Delsarte–Yudin bounds for 109 particles on the sphere S² with the Riesz repulsion 1/r⁶

N = 109 classical particles lie on the unit sphere in ℝ³, and r is the chord between two. The energy E sums 1/r⁶ over all 5886 pairs, and E₀ is its minimum.

Bounds are rounded outwards (lower ones down, upper ones up). Gaps come from the printed bounds, and shares of the gap are rounded so that they add up.

With t = x·y = 1 − r²/2, a pair has f(t) = 1/(2 − 2t)³. The zonal polynomials of S² are P₁ = t, P₂ = (3t² − 1)/2, P₃ = (5t³ − 3t)/2, P₄ = (35t⁴ − 30t² + 3)/8, P₅ = (63t⁵ − 70t³ + 15t)/8, P₆ = (231t⁶ − 315t⁴ + 105t² − 5)/16, … By the addition theorem, each structure factor S_k = 1 + (2/109) Σ_pairs P_k(t) is a sum of squares. For h = Σ c_k P_k,
E = 5940.5 c₀ − 54.5 h(1) + Σ_pairs (f − h) + 54.5 Σ_(k≥1) c_k S_k,
so E₀ ≥ 5940.5 c₀ − 54.5 h(1) if h ≤ f and c₁, c₂, … ≥ 0.

Where should h touch f? The uniform moments are ⟨t^j⟩ = 0, 1/3, 0, 1/5, 0, 1/7, 0, 1/9, 0, … If S₁ to S_m vanished, a particle's 108 partners would have Σ t^j = 109⟨t^j⟩ − 1 = −1, 106/3, −1, 104/5, −1, 102/7, −1, 100/9, −1, … up to j = m. Rule m, the Gauss or Radau quadrature for these sums, puts w partners at each root t of a polynomial. As f's derivatives are nonnegative, its Hermite interpolant there is an h ≤ f. Each has c_k ≥ 0, and proves E₀ ≥ 54.5 Σ w f. The last column is the rule's own 1 + Σ w P_(m+1)(t), which no real configuration can make negative. The table skips some m, and its entries are calculated from the unrounded t and w.
m | polynomial | t (w) | f(t) | lower bound | S_(m+1)
1 | 108t + 1 | −0.009 (108) | 0.1216 | 715 | −53
2 | (t + 1)(321t − 103) | −1 (26.99), 0.321 (81.01) | 0.01563, 0.3991 | 1784 | −58
3 | 315t² + 6t − 103 | −0.581 (53.98), 0.562 (54.02) | 0.03161, 1.491 | 4484 | −40
4 | (t + 1)(515t² − 194t − 103) | −1 (11.99), −0.297 (55.31), 0.674 (40.7) | 0.01563, 0.05730, 3.595 | 8156 | −43
5 | 500t³ + 15t² − 294t − 3 | −0.777 (29.97), −0.010 (47.96), 0.757 (30.08) | 0.02228, 0.1213, 8.723 | 14651 | −33
7 | 3255t⁴ + 140t³ − 2730t² − 60t + 267 | −0.863 (18.75), −0.347 (35.15), 0.325 (35.16), 0.842 (18.94) | 0.01934, 0.05111, 0.4068, 31.58 | 33495 | −29
12 | degree 7 | −1 (2.19), −0.856 (12.82), −0.546 (20.42), −0.132 (23.98), 0.305 (22.8), 0.678 (17.18), 0.917 (8.61) | 0.01563, 0.01954, 0.03383, 0.08625, 0.3720, 3.731, 215.8 | 105337 | −22
17 | degree 9 | −0.970 (4.2), −0.844 (9.35), …, 0.551 (14.2), 0.780 (10.56), 0.933 (6.08) | 0.01635, 0.01992, …, 1.378, 11.66, 417.1 | 146560 | −7.1
18 | degree 10 | −1 (0.98), −0.935 (5.92), …, 0.562 (13.59), 0.783 (10.28), 0.933 (6.03) | 0.01563, 0.01726, …, 1.488, 12.18, 423.4 | 147467 | 1.2
At m = 19, the rule has a root outside (−1, 1). Rule 18 has S₂₀ = 23, S₂₁ = −1.5, S₂₂ = −7.5, S₂₃ = 0.35, S₂₄ = −0.68.

For an explicit h of degree 5, round the nodes to −0.8, −0.8, 0, 0, 0.8, 0.8 (doubled where h is tangent). Calculated unrounded and shown to 5 decimals, f's divided differences are
order 0: 0.02143, 0.02143, 0.125, 0.125, 15.625, 15.625
order 1: 0.03572, 0.12946, 0.375, 19.375, 234.375
order 2: 0.11717, 0.30693, 23.75, 268.75
order 3: 0.2372, 14.65192, 306.25
order 4: 9.0092, 182.2488
order 5: 108.27475
h = 0.02143 + 0.03572(t + 0.8) + 0.11717(t + 0.8)² + 0.2372(t + 0.8)²t + 9.0092(t + 0.8)²t² + 108.27475(t + 0.8)²t²(t − 0.8)
= 0.125 + 0.375t − 49.1741t² − 54.64392t³ + 95.629t⁴ + 108.27475t⁵
= 2.85943 + 13.99211 P₁ + 21.86241 P₂ + 26.26454 P₃ + 21.85806 P₄ + 13.74917 P₅.
Here f − h = (t + 0.8)²t²(t − 0.8)² f⁽⁶⁾(ξ)/720 ≥ 0, h(1) = 100.5857 and E₀ ≥ 11504.

Rule 18 violates S₂₁ ≥ 0. Linear programs go further, with h ≤ f proved in interval arithmetic.
degree | k > 18 held at S_k ≈ 0 | nearest shells t (w) with w ≥ 0.01, uncertified | lower bound | next S_k ≤ −0.002 (k ≤ 46) | seconds
21 | 21 | 0.562 (13.58), 0.783 (10.27), 0.933 (6.02) | 147477 | S₂₂ = −9.0 | 0.2
22 | 21, 22 | 0.565 (13.41), 0.783 (10.22), 0.933 (6.02) | 147594 | S₂₃ = −7.4 | 0.2
23 | 21, 22, 23 | 0.567 (13.18), 0.784 (10.17), 0.934 (6.01) | 147706 | S₂₄ = −12 | 0.1
24 | 21, 22, 23, 24 | 0.574 (12.54), 0.785 (10.05), 0.934 (5.99) | 147891 | S₂₅ = −11 | 0.1
46 | 21, 22, 23, 24, 25, 26, 27, 28, 29, 30, 31, 32, 35, 36, 37, 38, 41, 42, 43, 44, 45, 46 | 0.746 (5.57), 0.808 (5.53), 0.934 (5.86) | 149328 | – | 0.4

The best of 1000 numerical descents has, numerically, the point group C2, 55 kinds of site and the Delaunay coordinations 5 (×14), 6 (×93), 7 (×2), with t from −1 to 0.944. Its verified energy gives 149328 ≤ E₀ ≤ 154660. Relative to the upper bound, the gap is 100% at degree 1, 99% at 2, 97% at 3, 95% at 4, 91% at 5, 78% at 7, 32% at 12, 5.2% at 17, 4.7% at 18, 4.6% at 21, 4.6% at 22, 4.5% at 23, 4.4% at 24 and 3.4% at 46.

Of the remaining gap of 5332, Σ (f − h) supplies 57.2% (all shares are uncertified, and from unrounded values). Here the trial's pairs are assigned to the relaxed optimum's nearest shell in t, for the first 7 of 21:
r | partners, relaxed | partners, trial | share of gap
0.363 | 5.86 | 5.96 | 54.2%
0.620 | 5.53 | 5.56 | 2.2%
0.713 | 5.57 | 5.67 | 0.5%
0.927 | 10.1 | 10.11 | 0.3%
1.042 | 5.12 | 5.36 | under 0.1%
1.193 | 7.73 | 5.5 | under 0.1%
1.235 | 5.65 | 7.91 | under 0.1%
The S_k supply 42.8%, with 19.6% from those that the next table leaves out. Forbidding P_k at degree 46 adds the last column to the relative gap. A 0 means zero within the solvers' tolerance.
k | c_k | relaxed S_k | trial S_k | share of gap | loss
1 | 221 | 0 | 1.2×10⁻⁵ | under 0.1% | 96%
2 | 347 | 0 | 0.00033 | 0.1% | 96%
15 | 67.5 | 0 | 0.081 | 5.6% | 11%
16 | 36.4 | 0 | 0.034 | 1.3% | 5.9%
17 | 16.0 | 0 | 0.043 | 0.7% | 2.4%
18 | 4.55 | 0 | 2.0 | 9.4% | 0.14%
19 | 0 | 10 | 8.7 | 0% | 0
20 | 0 | 6.4 | 3.4 | 0% | 0
21 | 2.43 | 0 | 0.71 | 1.7% | 0.41%
22 | 5.58 | 0 | 0.77 | 4.4% | 0.65%

No slack term can exceed the gap, so a ground state has every r ≥ 0.22 (by interval bounds on the last f − h; the trial's least is 0.334) and S₁ ≤ 5332/(54.5c₁) ≤ 0.45, or |Σx| ≤ 7.1.